Which excitation classes a density-matrix bound needs: trans-1,2-diborylethylene (H₂BCHCHBH₂), (4e, 5o)

The model geometry is C1, with these bond lengths in Å: B1–C1 1.54; C1–C2 1.35; B2–C2 1.54; C1–H1 1.09; B1–H2 1.17; B1–H3 1.17; C2–H4 1.09; B2–H5 1.17; B2–H6 1.17. Angles: C2–C1–B1 124°, B2–C2–C1 126°, H1–C1–B1 120°, H2–B1–C1 120°, H3–B1–C1 120°, H4–C2–C1 116°, H5–B2–C2 121°, H6–B2–C2 119°. Dihedrals: B2–C2–C1–B1 −177°, C2–C1–B1–H2 −175°, H3–B1–C1–C2 4°, H4–C2–C1–B1 −1°, H5–B2–C2–C1 −47°, H6–B2–C2–C1 132°, H1–C1–B1–H2 5°. H is the Coulomb Hamiltonian of 4 electrons in the 5 natural orbitals of a singlet CASSCF/cc-pVDZ solution, with 12 inner orbitals kept full. This finite model is defined by its integrals in double precision, and its lower bounds say nothing about the continuum.

Orbitals (main atomic weights; outer means beyond the valence shells):
1: σ(B1–H2); H2 1s 49%, B1 2p 30%
2: σ(B1–H3); H3 1s 49%, B1 2p 38%
3: σ*(B1–H2, B1–H3); B1 2s 35%, H2 1s 32%, H3 1s 15%
4: σ*(B1–H2, B1–H3); B1 2p 42%, H3 1s 32%
5: partly outer

The determinant Φ with occupations |22000⟩ lies at −128.5463 hartree. E is H's lowest singlet eigenvalue, in millihartree (mEh) from there, and −E will be called the correlation energy. If operators are sorted by whether each index is filled or empty in Φ, which classes tighten the lower bound?

Energy bounds are rounded outwards (lower ones down, upper ones up). The gaps and percentages that follow come from the printed numbers.

⟨H⟩ is linear in the one- and two-electron density matrices (the moments), so its minimum under conditions that every state obeys is a lower bound, here certified in interval arithmetic. The minimizing moments are called the optimum. With annihilators a, occupations n = a†a and their total N, ⟨B†B⟩ ≥ 0 for any linear combination B of monomials aa (D), a†a† (Q) or a†a (G). For aaa (T1) or a†aa (T2), the three-electron terms cancel in ⟨B†B + BB†⟩ ≥ 0. The moments are spin-invariant, and obey the sum rules ⟨X(N − 4)⟩ = ⟨XS_z⟩ = 0 for X = 1 or a†a.

Full CI (50 singlet functions) gives a state Ψ with the leading weights |22000⟩ 0.981, |02200⟩ 0.0040, |20002⟩ 0.0038, |20020⟩ 0.0032, |20110⟩ 0.0025, |02110⟩ 0.0023 and occupations 1.985, 1.977, 0.016, 0.014, 0.008. Ψ proves E ≤ −33.2580 and is numerically exact, so a lower bound's gap to that is its own slack. DQG gives E ≥ −34.004 in 0.05 s, a gap of 0.746 mEh, or 2.2% of the correlation energy.

Write o for an annihilator on the filled orbitals 1 and 2, and v for one on the empty 3, 4 and 5. The column Φ has ⟨B†B⟩, or ⟨B†B + BB†⟩, in Φ for a monomial B on distinct spin orbitals. Moments are uncertified. Barring one class of monomials from the B of DQG gives:
class | monomials | Φ | E ≥ without it | factor on the gap
oo (D) | C(4,2) = 6 | 1 | −35.56 | ×3.09
ov (D) | 4×6 = 24 | 0 | −34.703 | ×1.94
vv (D) | C(6,2) = 15 | 0 | −35.65 | ×3.21
o†o† (Q) | C(4,2) = 6 | 0 | −34.411 | ×1.55
o†v† (Q) | 4×6 = 24 | 0 | −34.107 | ×1.14
v†v† (Q) | C(6,2) = 15 | 1 | −34.411 | ×1.55
o†o (G) | 4×4 = 16 | 0 | −34.837 | ×2.12
o†v (G) | 4×6 = 24 | 0 | −51.19 | ×24.0
v†o (G) | 6×4 = 24 | 1 | −51.18 | ×24.0
v†v (G) | 6×6 = 36 | 0 | −34.797 | ×2.06

Without vv, the optimum violates D, for example on orbitals 2 [σ(B1–H3)], 4 [σ*(B1–H2, B1–H3)] and 5 [partly outer]. Take B₁ = a₂↓a₂↑, B₂ = a₅↓a₅↑ and B₃ = a₄↓a₄↑.
rounded mean of | Ψ | optimum
B₁†B₁ = n₂↑n₂↓ | 0.988 | 0.987
B₂†B₂ = n₅↑n₅↓ | 0.004 | 0.004
B₃†B₃ = n₄↑n₄↓ | 0.004 | 0.002
B₁†B₂ = a†₂↑a†₂↓a₅↓a₅↑ | −0.061 | −0.066
B₁†B₃ = a†₂↑a†₂↓a₄↓a₄↑ | −0.056 | −0.063
B₂†B₃ = a†₅↑a†₅↓a₄↓a₄↑ | 0.003 | −0.005
For B = B₁ + 5B₂ + 5B₃, the last column gives ⟨B†B⟩ = 0.987 + 25×0.004 + 25×0.002 − 10×0.066 − 10×0.063 − 50×0.005 = −0.403, against 0.168 in Ψ.

Without o†o†, the optimum violates Q, for example on orbitals 1 [σ(B1–H2)], 2 [σ(B1–H3)] and 3 [σ*(B1–H2, B1–H3)]. Take B₁ = a†₃↑a†₃↓, B₂ = a†₂↑a†₂↓ and B₃ = a†₁↑a†₁↓.
rounded mean of | Ψ | optimum
B₁†B₁ = (1−n₃↑)(1−n₃↓) = 1 − n₃↑ − n₃↓ + n₃↑n₃↓ | 0.9890 | 0.9906
B₂†B₂ = (1−n₂↑)(1−n₂↓) = 1 − n₂↑ − n₂↓ + n₂↑n₂↓ | 0.0107 | 0.0100
B₃†B₃ = (1−n₁↑)(1−n₁↓) = 1 − n₁↑ − n₁↓ + n₁↑n₁↓ | 0.0069 | 0.0066
B₁†B₂ = a₃↓a₃↑a†₂↑a†₂↓ = a†₂↑a†₂↓a₃↓a₃↑ | −0.0337 | −0.0404
B₁†B₃ = a₃↓a₃↑a†₁↑a†₁↓ = a†₁↑a†₁↓a₃↓a₃↑ | −0.0634 | −0.0702
B₂†B₃ = a₂↓a₂↑a†₁↑a†₁↓ = a†₁↑a†₁↓a₂↓a₂↑ | 0.0013 | −0.0039
For B = B₁ + 5B₂ + 8B₃, the last column gives ⟨B†B⟩ = 0.9906 + 25×0.0100 + 64×0.0066 − 10×0.0404 − 16×0.0702 − 80×0.0039 = −0.1762, against 0.4507 in Ψ.

Without o†v, the optimum violates G, for example on orbitals 1 [σ(B1–H2)], 2 [σ(B1–H3)] and 3, 4 [σ*(B1–H2, B1–H3)]. Take B₁ = a†₃↓a₁↓, B₂ = a†₄↑a₂↑ and B₃ = a†₁↑a₃↑.
rounded mean of | Ψ | optimum
B₁†B₁ = n₁↓(1−n₃↓) = n₁↓ − n₁↓n₃↓ | 0.990 | 0.987
B₂†B₂ = n₂↑(1−n₄↑) = n₂↑ − n₂↑n₄↑ | 0.987 | 0.984
B₃†B₃ = (1−n₁↑)n₃↑ = n₃↑ − n₁↑n₃↑ | 0.006 | 0.013
B₁†B₂ = a†₁↓a₃↓a†₄↑a₂↑ = −a†₁↓a†₄↑a₃↓a₂↑ | −0.001 | 0.000
B₁†B₃ = a†₁↓a₃↓a†₁↑a₃↑ = a†₁↑a†₁↓a₃↓a₃↑ | −0.063 | −0.093
B₂†B₃ = a†₂↑a₄↑a†₁↑a₃↑ = a†₁↑a†₂↑a₄↑a₃↑ | 0.008 | 0.111
For B = B₁ − B₂ + 7B₃, the last column gives ⟨B†B⟩ = 0.987 + 0.984 + 49×0.013 − 2×0.000 − 14×0.093 − 14×0.111 = −0.248, against 1.279 in Ψ.

Now add one three-index class to DQG. An eigenvalue is the least value of a condition's mean square over B with coefficients of norm 1, here at the DQG optimum (– if above −10⁻⁵).
class | monomials | Φ | eigenvalue | E ≥ | gap closed
ooo (T1) | C(4,3) = 4 | 1 | – | −34.004 | 0%
oov (T1) | C(4,2)×6 = 36 | 0 | −0.00059 | −33.837 | 22%
ovv (T1) | 4×C(6,2) = 60 | 0 | −0.00050 | −33.702 | 40%
vvv (T1) | C(6,3) = 20 | 1 | – | −34.004 | 0%
o†oo (T2) | 4×C(4,2) = 24 | 0 | – | −34.004 | 0%
o†ov (T2) | 4×4×6 = 96 | 0 | −0.00085 | −33.503 | 67%
o†vv (T2) | 4×C(6,2) = 60 | 1 | – | −34.004 | 0%
v†oo (T2) | 6×C(4,2) = 36 | 1 | – | −34.004 | 0%
v†ov (T2) | 6×4×6 = 144 | 0 | −0.0010 | −33.4230 | 78%
v†vv (T2) | 6×C(6,2) = 90 | 0 | −0.00047 | −33.937 | 9.0%

Within v†ov, the DQG optimum violates T2, for example on orbitals 1 [σ(B1–H2)], 2 [σ(B1–H3)] and 3, 4 [σ*(B1–H2, B1–H3)]. Take B₁ = a†₃↓a₄↑a₁↓, B₂ = a†₄↓a₃↑a₁↓ and B₃ = a†₃↓a₃↑a₂↓ (braces are anticommutators).
rounded mean of | Ψ | DQG
{B₁†, B₁} = n₁↓(1−n₃↓)n₄↑ + (1−n₁↓)n₃↓(1−n₄↑) = n₃↓ − n₁↓n₃↓ + n₁↓n₄↑ − n₃↓n₄↑ | 0.0074 | 0.0082
{B₂†, B₂} = n₁↓n₃↑(1−n₄↓) + (1−n₁↓)(1−n₃↑)n₄↓ | 0.0019 | 0.0017
{B₃†, B₃} = n₂↓n₃↑(1−n₃↓) + (1−n₂↓)(1−n₃↑)n₃↓ | 0.0027 | 0.0017
{B₁†, B₂} = −[n₁↓ + (1−n₁↓)]a†₄↑a†₄↓a₃↓a₃↑ = −a†₄↑a†₄↓a₃↓a₃↑ | −0.0034 | −0.0041
{B₁†, B₃} = [(1−n₃↓) + n₃↓]a†₁↓a†₄↑a₃↑a₂↓ = a†₁↓a†₄↑a₃↑a₂↓ | 0.0015 | 0.0021
{B₂†, B₃} = −[n₃↑ + (1−n₃↑)]a†₁↓a†₃↓a₄↓a₂↓ = −a†₁↓a†₃↓a₄↓a₂↓ | −0.0003 | 0.0001
For B = B₁ + 2B₂ − B₃, the last column gives ⟨B†B + BB†⟩ = 0.0082 + 4×0.0017 + 0.0017 − 4×0.0041 − 2×0.0021 − 4×0.0001 = −0.0043, against 0.0023 in Ψ. Alone, this 3×3 block gives E ≥ −33.798, closing 28% of the gap.

Two classes in the same B also bring their cross terms. The best six of the 21 pairs within T1 or T2:
pair | their separate shares | E ≥ | gap closed
o†vv with v†ov | 0% and 78% | −33.3519 | 87%
o†ov with v†ov | 67% and 78% | −33.3633 | 86%
o†ov with v†vv | 67% and 9.0% | −33.3778 | 84%
v†ov with v†vv | 78% and 9.0% | −33.4126 | 79%
oov with vvv | 22% and 0% | −33.4131 | 79%
o†oo with v†ov | 0% and 78% | −33.4175 | 79%

Across o†vv and v†ov, the DQG optimum violates T2, for example on orbitals 1 [σ(B1–H2)], 2 [σ(B1–H3)] and 3, 4 [σ*(B1–H2, B1–H3)]. Take B₁ = a†₂↓a₄↑a₃↑, B₂ = a†₃↓a₄↑a₁↑ and B₃ = a†₃↓a₃↑a₁↑.
rounded mean of | Ψ | DQG
{B₁†, B₁} = (1−n₂↓)n₃↑n₄↑ + n₂↓(1−n₃↑)(1−n₄↑) = n₂↓ − n₂↓n₃↑ − n₂↓n₄↑ + n₃↑n₄↑ | 0.981277 | 0.982627
{B₂†, B₂} = n₁↑(1−n₃↓)n₄↑ + (1−n₁↑)n₃↓(1−n₄↑) | 0.007277 | 0.008172
{B₃†, B₃} = n₁↑n₃↑(1−n₃↓) + (1−n₁↑)(1−n₃↑)n₃↓ | 0.002613 | 0.001737
{B₁†, B₂} = −[n₄↑ + (1−n₄↑)]a†₃↑a†₃↓a₂↓a₁↑ = −a†₃↑a†₃↓a₂↓a₁↑ | 0.001133 | −0.005124
{B₁†, B₃} = −[n₃↑ + (1−n₃↑)]a†₃↓a†₄↑a₂↓a₁↑ = −a†₃↓a†₄↑a₂↓a₁↑ | 0.010438 | 0.012092
{B₂†, B₃} = [n₁↑(1−n₃↓) − (1−n₁↑)n₃↓]a†₄↑a₃↑ = (n₁↑ − n₃↓)a†₄↑a₃↑ | 0.004047 | 0.003559
For B = B₁ + 25B₂ − 57B₃, the last column gives ⟨B†B + BB†⟩ = 0.982627 + 625×0.008172 + 3249×0.001737 − 50×0.005124 − 114×0.012092 − 2850×0.003559 = −0.044198, against 1.351807 in Ψ. Alone, this 3×3 block gains next to nothing.

Across o†ov and v†vv, the DQG optimum violates T2, for example on orbitals 1 [σ(B1–H2)], 2 [σ(B1–H3)] and 3, 4 [σ*(B1–H2, B1–H3)]. Take B₁ = a†₁↓a₃↑a₂↓, B₂ = a†₂↑a₄↑a₁↑, B₃ = a†₄↓a₄↑a₃↓ and B₄ = a†₂↑a₃↑a₁↑, with {B₁†, B₂} = {B₁†, B₃} = {B₃†, B₄} = 0.
rounded mean of | Ψ | DQG
{B₁†, B₁} = (1−n₁↓)n₂↓n₃↑ + n₁↓(1−n₂↓)(1−n₃↑) = n₁↓ − n₁↓n₂↓ − n₁↓n₃↑ + n₂↓n₃↑ | 0.01379 | 0.01277
{B₂†, B₂} = n₁↑(1−n₂↑)n₄↑ + (1−n₁↑)n₂↑(1−n₄↑) | 0.01046 | 0.00981
{B₃†, B₃} = n₃↓n₄↑(1−n₄↓) + (1−n₃↓)(1−n₄↑)n₄↓ | 0.00565 | 0.00422
{B₄†, B₄} = n₁↑(1−n₂↑)n₃↑ + (1−n₁↑)n₂↑(1−n₃↑) | 0.00452 | 0.00379
{B₁†, B₄} = [n₃↑ + (1−n₃↑)]a†₂↑a†₂↓a₁↓a₁↑ = a†₂↑a†₂↓a₁↓a₁↑ | 0.00130 | 0.00266
{B₂†, B₃} = [n₄↑ + (1−n₄↑)]a†₁↑a†₄↓a₃↓a₂↑ = a†₁↑a†₄↓a₃↓a₂↑ | 0.00152 | 0.00213
{B₂†, B₄} = [n₁↑(1−n₂↑) − (1−n₁↑)n₂↑]a†₄↑a₃↑ = (n₁↑ − n₂↑)a†₄↑a₃↑ | 0.00615 | 0.00562
For B = B₁ + 3B₂ − B₃ − 5B₄, the last column gives ⟨B†B + BB†⟩ = 0.01277 + 9×0.00981 + 0.00422 + 25×0.00379 − 10×0.00266 − 6×0.00213 − 30×0.00562 = −0.00795, against 0.01996 in Ψ. Alone, this 4×4 block gives E ≥ −33.947, closing 7.6% of the gap.

From the best pair, classes are added according to the eigenvalue that they expose at the last optimum.
added | eigenvalue | spin-adapted operators | E ≥ | gap over −E | DQG gap closed | seconds
o†vv, v†ov | −0.0010 | 78 | −33.3519 | 0.28% | 87% | 0.1
v†vv | −0.00014 | 114 | −33.3343 | 0.23% | 90% | 0.2
o†ov | −0.00013 | 150 | −33.2805 | 0.068% | 97% | 0.2
o†oo | −0.00004 | 160 | −33.2614 | 0.010% | 99.5% | 0.5
v†oo, ooo, oov, ovv, vvv | not calculated | 225 | −33.2584 | 0.0012% | 99.9% | 0.4

With 35% of the operators, o†vv and v†ov bring 87% of what all of T1 and T2 bring.